The low levels of Li₄H¹²⁺ as a square pyramid

Nuclei 1–4 (charge 3) are at height z = 0, 0.56 from the z axis, at azimuths 0°, 90°, 180° and 270°; nucleus 5 (charge 1) is at (0,0,0.64). They are held fixed. An electron in ℝ³, at distances r₁, …, r₅ from them, has H = −½Δ − 3/r₁ − 3/r₂ − 3/r₃ − 3/r₄ − 1/r₅ in atomic units. Which levels lie below −6.48, and in what order?

Bounds are rounded outwards (lower ones down, upper ones up). Gaps come from the printed bounds.

The point group C₄v makes the sites within {1–4} equivalent. Its 5 symmetry sectors are named here by a function that belongs to each, about the centroid, (s) being the invariant one and φ the azimuth; (x,y) is 2-fold. The second level of (s) is called 2(s). One s orbital on each of the 5 sites spans 2×(s), (x,y) and (x²−y²), and the 15 p orbitals span 3×(s), 4×(x,y), (xy), 2×(x²−y²) and (sin 4φ).

The table gives the distances Rᵢⱼ and, from their unrounded values, the potential of the other charges Zⱼ and ⟨H⟩ (rounded up) in each nucleus's own 1s orbital.
site | to 1 | to 2 | to 3 | to 4 | to 5 | Σ Zⱼ/Rᵢⱼ | 1s energy
1 | 0 | 0.792 | 1.12 | 0.792 | 0.850 | 11.4 | −15.6
5 | 0.850 | 0.850 | 0.850 | 0.850 | 0 | 14.1 | −9.84

By Birman–Schwinger, the levels below −(3.6)²/2 are as many as the eigenvalues above 3.6 of Σ ZᵢPᵢₙ/n, where Zᵢ is site i's charge and Pᵢₙ projects on its shell n of Sturmians (hydrogen orbitals with exponent 3.6) in the inner product of −½Δ + 6.48. Past shell N, replacing 1/n by 0 can only lower that count, and by 1/(N+1) only raise it. The larger count is finite once 13/(N+1) < 3.6, from N = 3 on. Interval arithmetic gives these numbers of levels in each sector, and of states in all:
N | (s) | (x,y) | (xy) | (x²−y²) | others | states | time
2 | ≥1 | ≥1 | ≥0 | ≥0 | ≥0 | ≥3 | 20 ms
3 | 2–7 | 1–5 | 0–3 | 0–3 | 0 | 4–23 | 30 ms
4 | 4 | 2–4 | 1 | 1–2 | 0 | 10–15 | 40 ms
6 | 4 | 3 | 1 | 1 | 0 | 12 | 70 ms
So exactly 12 states, not counting spin, lie below −6.48.

Moving the exponent from 3.6 until a count changes encloses each level E.
level | N=4 (0.2 s) | N=8 (0.5 s) | N=13 (5.7 s) | functions | last gap/(−E)
1(s) | [−18.71, −17.96] | [−18.46, −18.34] | [−18.427, −18.400] | 607 | 0.1%
2(s) | [−11.54, −11.07] | [−11.455, −11.433] | [−11.4488, −11.4440] | 607 | 0.04%
3(s) | [−9.31, −8.26] | [−9.122, −9.091] | [−9.1151, −9.1104] | 607 | 0.05%
4(s) | [−8.64, −7.01] | [−8.178, −8.079] | [−8.147, −8.120] | 607 | 0.3%
1(x,y) | [−15.4, −13.6] | [−14.84, −14.64] | [−14.780, −14.726] | 1022 | 0.4%
2(x,y) | [−8.09, −6.79] | [−7.895, −7.868] | [−7.8884, −7.8841] | 1022 | 0.05%
3(x,y) | [−7.72, −5.49] | [−7.14, −7.01] | [−7.096, −7.067] | 1022 | 0.4%
1(xy) | [−8.77, −7.10] | [−8.582, −8.554] | [−8.5762, −8.5715] | 464 | 0.05%
1(x²−y²) | [−12.7, −8.5] | [−11.58, −11.23] | [−11.466, −11.365] | 555 | 0.9%
Of 27 pairs of levels in different sectors, these columns order 17, 26 and 26. N = 13 proves 1(s) < 1(x,y) < (1(x²−y²), 2(s), overlapping) < 3(s) < 1(xy) < 4(s) < 2(x,y) < 3(x,y).

The counts are also what Lehmann's method needs. If (H−λ)(H+6.48) is negative on the span of m independent trial functions of a sector, the top m of its counted levels lie above λ. With Ritz's upper bounds, even-tempered s, p, d and f Gaussians of that symmetry give
1(s) in [−18.41632, −18.41615], 2(s) in [−11.44768, −11.44712], 3(s) in [−9.1157, −9.1134] and 4(s) in [−8.1392, −8.1359] (169 functions, 6.9 s);
1(x²−y²) in [−11.42619, −11.42602] (120 functions, 7.3 s).
Taking the better of each pair of bounds, 1(s) < 1(x,y) < 2(s) < 1(x²−y²) < 3(s) < 1(xy) < 4(s) < 2(x,y) < 3(x,y).

The first excitation, to 1(x,y), costs between 3.63 and 3.70.

With all lengths times 2, N = 13 gives 1(s) in [−10.97, −10.86], 1(x,y) in [−10.32, −10.15], 2(s) in [−7.607, −7.554], 1(x²−y²) in [−9.82, −9.59], 3(s) in [−7.124, −7.072], 1(xy) in [−6.5178, −6.5082], 4(s) in [−5.887, −5.865], 2(x,y) in [−6.051, −6.009] and 3(x,y) in [−5.830, −5.759]. So on the way 2(s) crosses 1(x²−y²) and 4(s) crosses 2(x,y).